35 particles with the Gaussian core exp(−4r²) in a periodic 3D cell

35 identical classical particles lie in a periodic cell of volume 35, which is the primitive cell of a bcc lattice. They and their images interact by v(r) = exp(−4r²). Enclose e₀, the least value of the energy per particle e.

Bounds are rounded outwards (lower ones down, upper ones up). Gaps come from the printed bounds.

The edges are 3.569, 3.569, 3.569, and the wave exp(2πik·x) with indices (n₁ n₂ n₃) has k² = q/8.492, where q = n₁² + n₂² + n₃² + n₁n₂ + n₁n₃ + n₂n₃. Take Ewald's split v = s + w with s = v and w = 0, as this Gaussian is narrow, and let a hat denote the Fourier transform. Then e = b + ½ Σ s(r) + ½ Σ m ŵ(k). The first sum is over a particle's partners and images, averaged over particles, and the second over k ≠ 0, with m = |Σ exp(2πik·x)|²/1225. The constant is b = [ŵ(0) − w(0)]/2 = 0. Both sums are nonnegative, so e₀ ≥ 0.

A Bravais lattice fits if its reciprocal basis has integer indices with determinant ±35. The best found are:
basis | q | first three r (partners) | ½ Σ s | e, at most
(2 −3 −1) (2 2 −1) (1 0 3) | 9, 9, 13 | 0.976 (2), 1.097 (2), 1.158 (2) | 0.04532 | 0.0454
(2 −3 2) (2 2 −3) (1 −3 −1) | 9, 9, 10 | 0.976 (2), 1.06 (2), 1.092 (2) | 0.0477 | 0.0477
(2 −1 2) (3 −2 −2) (2 2 −3) | 9, 9, 9 | 0.976 (2), 1.058 (4), 1.166 (2) | 0.0506 | 0.0506
(1 0 2) (3 1 −3) (1 −4 3) | 7, 10, 13 | 0.985 (2), 1.045 (4), 1.207 (4) | 0.05244 | 0.0525
The best of 304 numerical descents is lower by 0.0033. A particle's nearest partners average 0.057 at 0.94, 0.11 at 0.96, 0.11 at 0.99, 10.2 at 1.03–1.19, 0.34 at 1.22–1.23 and 0.46 at 1.24–1.25, and its verified energy gives e₀ ≤ 0.0421.

Following Delsarte and Yudin, move a function g(x) = Σ g_k cos(2πk·x)/35 from the first sum to the second. Both stay nonnegative if g lies below s summed over images and g_k ≥ −ŵ(k), and the bound rises by [g₀ − g(0)]/2. Linear programs find g, and Taylor bounds on boxes prove the inequality. Gaps are relative to the 0.0421 between b and the upper bound. The relaxed (dual) optimum can give an unused wave an impossible m ≤ −0.002, and the first with k² < 5.5 is named.
q up to | waves | lower bound | gap | violated | seconds
3 | 42 | 0.0091 | 78% | m(2 0 0) = −0.29 | 0.2
6 | 86 | 0.0299 | 29% | m(3 0 −1) = −0.079 | 0.2
10 | 200 | 0.0361 | 14% | m(4 1 −2) = −0.048 | 0.3
20 | 554 | 0.0374 | 11% | m(5 0 −1) = −0.079 | 1.0
31 | 1054 | 0.0380 | 9.7% | m(5 3 −4) = −0.033 | 2.1
41 | 1552 | 0.0380 | 9.7% | m(7 0 −1) = −0.060 | 2.6
So 0.0380 ≤ e₀ ≤ 0.0421.

Some waves of the best certificate, with m averaged over those related by symmetry (uncertified; 0 means zero within the solvers' tolerance):
indices | number | q | k | g_k | m, relaxed | m, trial
(1 0 0) | 12 | 1 | 0.343 | 0.170 | 0 | 3×10⁻⁵
(1 1 −1) | 6 | 2 | 0.485 | 0.110 | 0 | 0.0001
(2 0 −1) | 24 | 3 | 0.594 | 0.0683 | 0 | 0.0001
(2 0 0) | 12 | 4 | 0.686 | 0.0417 | 0 | 2×10⁻⁵
(2 1 −1) | 24 | 5 | 0.767 | 0.0230 | 0 | 0.00038
(3 −1 −1) | 8 | 6 | 0.841 | 0.0111 | 0 | 0.0002
(3 0 −1) | 48 | 7 | 0.908 | 0.00580 | 0 | 0.0019
(2 2 −2) | 6 | 8 | 0.971 | 0.00084 | 0 | 0.0049
(3 0 0) | 12 | 9 | 1.029 | 0.00072 | 0 | 0.0054
(3 1 −2) | 24 | 9 | 1.029 | 0.00024 | 0 | 0.045
(3 1 −1) | 24 | 10 | 1.085 | 0 | 0.21 | 0.18
(4 −1 −1) | 24 | 11 | 1.138 | 0 | 0.13 | 0.065
(4 0 −2) | 24 | 12 | 1.189 | 0 | 0.085 | 0.11
(3 2 −2) | 24 | 13 | 1.237 | 0 | 0.088 | 0.019
(4 0 −1) | 48 | 13 | 1.237 | 0 | 0.017 | 0.036
Over all waves, and from unrounded values, the trial's ½ Σ (ŵ + g_k) m is 37% of the gap, with 7% from (3 0 −1), and its pairs' s − g is the rest.

The infinite fcc crystal has e = 0.0390. That lies within the enclosure, so no frustration is proved.